A one-particle bond with moving nuclei: masses 18, 12 and 1 and charges 0.9, 0.9 and −1

In the 3D continuum (ħ = 1), three particles with masses 18, 12 and 1 and charges 0.9, 0.9 and −1 have
H = p₁²/36 + p₂²/24 + p₃²/2 + 0.81/r₁₂ − 0.9/r₁₃ − 0.9/r₂₃.
E is the bottom of the spectrum at zero total momentum.

Final and intermediate bounds are rounded outwards (lower ones down, upper ones up) unless uncertified, with their coefficients and those of P rounded in the safe direction. Gaps come from the printed bounds.

1. Trial states. Any state's mean energy bounds E from above. With R = r₁₂, take ψ² = Rⁿ exp(−r₁₃ − r₂₃ − (b − 1)R). Integrating out particle 3 leaves R the weight (3 + 3R + R²)Rⁿ⁺²e^(−bR), and a factor 1/r₁₃ replaces the bracket by 3 + 3R. Below, the integrals are in units of n!/bⁿ⁺¹. By parts, ψ = e^(−F) has ⟨pᵢ²⟩ = ⟨∇ᵢ²F⟩/2. With ⟨1/r₂₃⟩ = ⟨1/r₁₃⟩, that gives ⟨p₃²⟩ = ⟨1/r₁₃⟩ and ⟨p₁²⟩ = ⟨p₂²⟩ = ⟨2/r₁₃ + 2(b − 1)/R − n/R²⟩/4. The kinetic energy is T = (77/144)⟨1/r₁₃⟩ + (2(b − 1)⟨1/R⟩ − n⟨1/R²⟩)/57.6, and the net attraction is V = 1.8⟨1/r₁₃⟩ − 0.81⟨1/R⟩. The best dilation gives −V²/(4T). A scan up to n = 24 suggests the last of these:
n = 0, b = 1.15: the norm is 6/1.15² + 18/1.15³ + 24/1.15⁴ ≈ 30.0942, and ⟨1/r₁₃⟩ ≈ (6/1.15² + 18/1.15³)/30.0942 ≈ 0.54403 and ⟨1/R⟩ ≈ (3/1.15 + 6/1.15² + 6/1.15³)/30.0942 ≈ 0.36853.
So T ≤ 0.29283, V ≥ 0.68074 and E ≤ −0.68074²/(4·0.29283) ≤ −0.3956.
n = 2, b = 2: the norm is 36/2² + 180/2³ + 360/2⁴ = 54, and ⟨1/r₁₃⟩ ≈ (36/2² + 180/2³)/54 ≈ 7/12, ⟨1/R⟩ ≈ (9/2 + 36/2² + 60/2³)/54 ≈ 7/18 and ⟨1/R²⟩ ≈ (3 + 9/2 + 12/2²)/54 ≈ 7/36.
So T ≤ 0.31868, V ≥ 0.735 and E ≤ −0.735²/(4·0.31868) ≤ −0.4237.
n = 6, b = 3.4: the norm is 168/3.4² + 1512/3.4³ + 5040/3.4⁴ ≈ 90.71730, and ⟨1/r₁₃⟩ ≈ (168/3.4² + 1512/3.4³)/90.71730 ≈ 0.584257, ⟨1/R⟩ ≈ (21/3.4 + 168/3.4² + 504/3.4³)/90.71730 ≈ 0.369637 and ⟨1/R²⟩ ≈ (3 + 21/3.4 + 56/3.4²)/90.71730 ≈ 0.154554.
So T ≤ 0.32712, V ≥ 0.75225 and E ≤ −0.75225²/(4·0.32712) ≤ −0.4324.

2. Fixed nuclei, from below. Dropping p₁² and p₂² can only lower E (Brattsev and Epstein). With r₁ and r₂ for r₁₃ and r₂₃, in units of length 10/9, E is at least 0.81 times the least value of ε + 0.9/R, where ε is the lowest level of h = −∇²/2 − 1/r₁ − 1/r₂ with centres R apart. Put ξ = (r₁ + r₂)/R, η = (r₂ − r₁)/R, x = η² and ψ = (ξ + c)^σ·e^(−pξ)P(x), with σ = 2R/(2p) − 1. Then hψ/ψ + 2p²/R² = (GP/P − f)/(2r₁r₂), where y = 1/(ξ + c),
f = σ[2pc + σ + 1 − 2(p(c² − 1) + cσ)y + (σ − 1)(c² − 1)y²] and GP = (1 − x)(p²P − 2P′ − 4xP″) + 4xP′.
By Barta's inequality, P > 0 and GP ≥ P·max f prove that h is at least −2p²/R². P comes from the power series, and a polynomial is nonnegative on [0, 1] if its coefficients' running sums are.
R = 1.2, p = 0.997: σ = 2.4/1.994 − 1 ≈ 0.20361, and c = 0.92 gives f ≤ 0.6186 − 0.0139y + 0.0250y² ≤ 0.6186 for 0 < y ≤ 1/1.92. P = 1 + 0.187x has GP − 0.6186P = 0.001409 + 0.198192483x − 0.185879683x² ≥ 0. So R²ε ≥ −1.988018.
R = 2.9, p = 1.99: σ = 5.8/3.98 − 1 ≈ 0.45729, and c = 0.9 gives f ≤ 2.305 − 0.030y + 0.048y² ≤ 2.305 for 0 < y ≤ 1/1.9. P = 1 + 0.82x + 0.19x² has GP − 2.305P = 0.0151 + 0.037082x + 0.867187x² − 0.752419x³ ≥ 0. So R²ε ≥ −7.9202.
R = 5.8, p = 3.43: σ = 11.6/6.86 − 1 ≈ 0.69096, and c = 0.9 gives f ≤ 5.435 + 0.042y + 0.041y² ≤ 5.469 for 0 < y ≤ 1/1.9. P = 1 + 3.1x + 2.2x² + 0.7x³ has GP − 5.469P = 0.0959 − 0.04761x + 0.37979x² + 7.92435x³ − 8.23543x⁴ ≥ 0. So R²ε ≥ −23.5298.

3. Between those distances. R²ε is concave, since in units of R the operator R²h is linear in R. So it lies above its chords, and for U = ε + 0.9/R:
R ≤ 0.68: the united atom gives R²ε ≥ −2R², and U ≥ −0.677.
0.68 to 1.2: R²ε ≥ 0.465 − 2.045R, so U ≥ 0.465/R² − 1.145/R ≥ −0.705, with the minimum at R ≈ 0.812.
1.2 to 2.9: R²ε ≥ 2.199 − 3.490R, so U ≥ 2.199/R² − 2.59/R ≥ −0.763, with the minimum at R ≈ 1.70.
2.9 to 5.8: R²ε ≥ 7.690 − 5.383R, so U ≥ 7.690/R² − 4.483/R ≥ −0.654, with the minimum at R ≈ 3.43.
R ≥ 5.8: ε rises with R (Lieb and Simon), so U ≥ −23.5298/5.8² ≥ −0.700.
So E ≥ −0.81·0.763 ≥ −0.6181.

Result: −0.6181 ≤ E ≤ −0.4324. The gap is 42.9% of the trial state's total binding, 0.4324. The continuum starts with the atom of particles 1 and 3, at −(18/19)·0.9²/2 = −729/1900. So the system is bound by at least 0.0487, against 0.0119 from n = 0. The exact fixed-nucleus curve, which guided each R and p, would give −0.531 as the lower bound (uncertified).

Second case. Three particles with masses 18, 12 and 1 and charges 1, 1 and −1 have
H = p₁²/36 + p₂²/24 + p₃²/2 + 1/r₁₂ − 1/r₁₃ − 1/r₂₃.

1. Trial states. The kinetic energy is T = (77/144)⟨1/r₁₃⟩ + (2(b − 1)⟨1/R⟩ − n⟨1/R²⟩)/57.6, and the net attraction is V = 2⟨1/r₁₃⟩ − ⟨1/R⟩. The best dilation gives −V²/(4T). A scan up to n = 24 suggests the last of these:
n = 0, b = 1.1: the norm is 6/1.1² + 18/1.1³ + 24/1.1⁴ ≈ 34.87467, and ⟨1/r₁₃⟩ ≈ (6/1.1² + 18/1.1³)/34.87467 ≈ 0.529965 and ⟨1/R⟩ ≈ (3/1.1 + 6/1.1² + 6/1.1³)/34.87467 ≈ 0.349647.
So T ≤ 0.28460, V ≥ 0.71028 and E ≤ −0.71028²/(4·0.28460) ≤ −0.4431.
n = 2, b = 1.8: the norm is 36/1.8² + 180/1.8³ + 360/1.8⁴ ≈ 76.26886, and ⟨1/r₁₃⟩ ≈ (36/1.8² + 180/1.8³)/76.26886 ≈ 0.550360, ⟨1/R⟩ ≈ (9/1.8 + 36/1.8² + 60/1.8³)/76.26886 ≈ 0.346133 and ⟨1/R²⟩ ≈ (3 + 9/1.8 + 12/1.8²)/76.26886 ≈ 0.153453.
So T ≤ 0.29858, V ≥ 0.75458 and E ≤ −0.75458²/(4·0.29858) ≤ −0.4767.
n = 6, b = 3.2: the norm is 168/3.2² + 1512/3.2³ + 5040/3.2⁴ ≈ 110.614, and ⟨1/r₁₃⟩ ≈ (168/3.2² + 1512/3.2³)/110.614 ≈ 0.56547, ⟨1/R⟩ ≈ (21/3.2 + 168/3.2² + 504/3.2³)/110.614 ≈ 0.34670 and ⟨1/R²⟩ ≈ (3 + 21/3.2 + 56/3.2²)/110.614 ≈ 0.13589.
So T ≤ 0.31470, V ≥ 0.78424 and E ≤ −0.78424²/(4·0.31470) ≤ −0.4885.

2. Fixed nuclei, from below. With r₁ and r₂ for r₁₃ and r₂₃, E is at least the least value of ε + 1/R, where ε is the lowest level of h = −∇²/2 − 1/r₁ − 1/r₂ with centres R apart.
R = 1.6, p = 1.25: σ = 3.2/2.5 − 1 = 0.28, and c = 0.9 gives f ≤ 0.989 − 0.008y + 0.039y² ≤ 0.996 for 0 < y ≤ 1/1.9. P = 1 + 0.283x + 0.024x² has GP − 0.996P = 0.0005 + 0.0078195x + 0.0514085x² − 0.0375x³ ≥ 0. So R²ε ≥ −3.125.
R = 3, p = 2.04: σ = 6/4.08 − 1 ≈ 0.47059, and c = 0.9 gives f ≤ 2.421 − 0.033y + 0.048y² ≤ 2.421 for 0 < y ≤ 1/1.9. P = 1 + 0.87x + 0.21x² has GP − 2.421P = 0.0006 + 0.052722x + 0.944934x² − 0.873936x³ ≥ 0. So R²ε ≥ −8.3232.
R = 9.2, p = 5.1: σ = 18.4/10.2 − 1 ≈ 0.80392, and c = 0.925 gives f ≤ 9.036 − 0.011y + 0.023y² ≤ 9.037 for 0 < y ≤ 1/1.925. P = 1 + 8.48x + 14x² + 9.92x³ + 3.94x⁴ + 1.03x⁵ has GP − 9.037P = 0.013 + 0.80104x − 0.5428x² + 0.23216x³ − 0.16558x⁴ + 28.30279x⁵ − 26.7903x⁶ ≥ 0. So R²ε ≥ −52.02.

3. Between those distances. R²ε is concave, since in units of R the operator R²h is linear in R. So it lies above its chords, and for U = ε + 1/R:
R ≤ 0.73: the united atom gives R²ε ≥ −2R², and U ≥ −0.631.
0.73 to 1.6: R²ε ≥ 0.662 − 2.367R, so U ≥ 0.662/R² − 1.367/R ≥ −0.706, with the minimum at R ≈ 0.969.
1.6 to 3: R²ε ≥ 2.815 − 3.713R, so U ≥ 2.815/R² − 2.713/R ≥ −0.654, with the minimum at R ≈ 2.08.
3 to 9.2: R²ε ≥ 12.820 − 7.048R, so U ≥ 12.820/R² − 6.048/R ≥ −0.714, with the minimum at R ≈ 4.24.
R ≥ 9.2: ε rises with R (Lieb and Simon), so U ≥ −52.02/9.2² ≥ −0.615.
So E ≥ −0.714.

Result: −0.714 ≤ E ≤ −0.4885. The gap is 46.2% of the trial state's total binding, 0.4885. The continuum starts with the atom of particles 1 and 3, at −(18/19)·1²/2 = −9/19. So the system is bound by at least 0.0148, which the state with n = 0 fails to prove. The exact fixed-nucleus curve would give −0.603 as the lower bound (uncertified).